Ring puckering of 2-thiazoline

Let x measure the puckering of the five-membered ring in 2-thiazoline (SMILES C1=NCCS1), as mass-weighted distance from planarity along a relaxed path, in units of 1.7 √u Å. In cm⁻¹, on the whole line,

H = −5.83 d²/dx² + V, V = −682.3x² + 359.5x⁴.

V was fitted to MP2/def2-TZVP energies for |x| ≤ 1.2 (rms error 2 cm⁻¹); the rounded numbers define H. Bound the lowest even and odd levels, E₀ and E₁, and their difference δ. All claims are about this model, not about experiment.

Bounds, including derived ones and any figure marked "at most", are rounded outwards (lower ones down, upper ones up). Widths, ratios and the percentage come from the printed numbers.

V has minima of −323.74 at x = ±0.974, with harmonic quantum 178.4. A tangent to V as a function of x² is an oscillator that lies under it:

V ≈ −325.27 + 1.6128x² + 359.5(x² − 0.9512)².

Dropping the last term gives E₀ ≥ −322.3, from −325.27 + √(5.83·1.6128). That falls short of the best upper bound below by 98% of the zero-point energy, 85.79. The tangent at x² = 0.97 gives E₁ ≥ −310.1, from −338.25 + 3√(5.83·15.13).

Bazley and Fox keep part of what was dropped: R² ≥ RPR for any projector P. For that take

V = −1585.395 + 827.6x² + 359.5(x² − 2.1)².

Its oscillator has states |n⟩ at −1585.395 + 69.4616(2n + 1), and R = x² − 2.1 has ⟨n|R|n⟩ = 0.04197(2n + 1) − 2.1 and ⟨n + 2|R|n⟩ = 0.04197√((n + 1)(n + 2)). The rest of V is 359.5R². With P on the first N states of a given parity, only finitely many levels move. For N = 1, R|0⟩ = −2.058|0⟩ + 0.05935|2⟩, so the even block is

[6.7, −43.9; −43.9, −1236.8],

with lowest eigenvalue at least −1239; the first unmoved even level is −960.2. The smaller of the two bounds E₀, and is still below the tangent bound. Upper ends in the table are Ritz values in the same N + 1 states.

N | E₀ | E₁ | δ | width/final δ | time
1 | [−1239, −55] | [−1101, −84] | [−1046, 1155] | 26000 | 7 ms
2 | [−963, −129] | [−826, −162] | [−697, 801] | 18000 | 7 ms
4 | [−425, −225] | [−305, −233] | [−80, 192] | 3200 | 9 ms
6 | [−238.86, −237.92] | [−238.51, −237.83] | [−0.6, 1.1] | 20 | 8 ms
8 | [−237.9550, −237.9492] | [−237.8676, −237.8645] | [0.0816, 0.0905] | 0.10 | 10 ms
10 | [−237.95034, −237.95012] | [−237.864749, −237.864721] | [0.08537, 0.08562] | 0.0029 | 10 ms
12 | [−237.9501528, −237.9501484] | [−237.86472463, −237.86472411] | [0.0854237, 0.0854287] | 5.9×10⁻⁵ | 10 ms

The two brackets separate at N = 8. At N = 4 the lower bound on E₀ is off by at most 190 and the upper one by at most 13. The last row also gives E₂ in [−85.930859, −85.930780] and E₃ in [−80.549779, −80.549767]. Since E₀ < V(0) = 0, the ground state of 2-thiazoline dips at planarity; the higher eigenvalues of the last row's matrices show that exactly 4 levels lie below the barrier. The splitting is 2.5609 to 2.5611 GHz. E₃ − E₂ is 63 times δ. The semiclassical estimate 178.4·exp(−6.418)/√(eπ) = 0.0996, with the barrier integral at the harmonic level, is 1.17 times δ.

With the same V and other masses, and R chosen afresh for each:

change | kinetic coefficient | N | E₀ | δ | lower end/0.0854237
D for H throughout | 4.03 | 14 | [−251.870, −251.869] | [0.011190, 0.011191] | 0.131
T for H throughout | 3.16 | 16 | [−259.846, −259.845] | [0.0023657, 0.0023658] | 0.0277

Gaps and ratios use the printed bounds unless stated. Intermediate decimals and uncertified values are each rounded from full precision. The final bounds are the row N = 12, and the worked block is the row N = 1.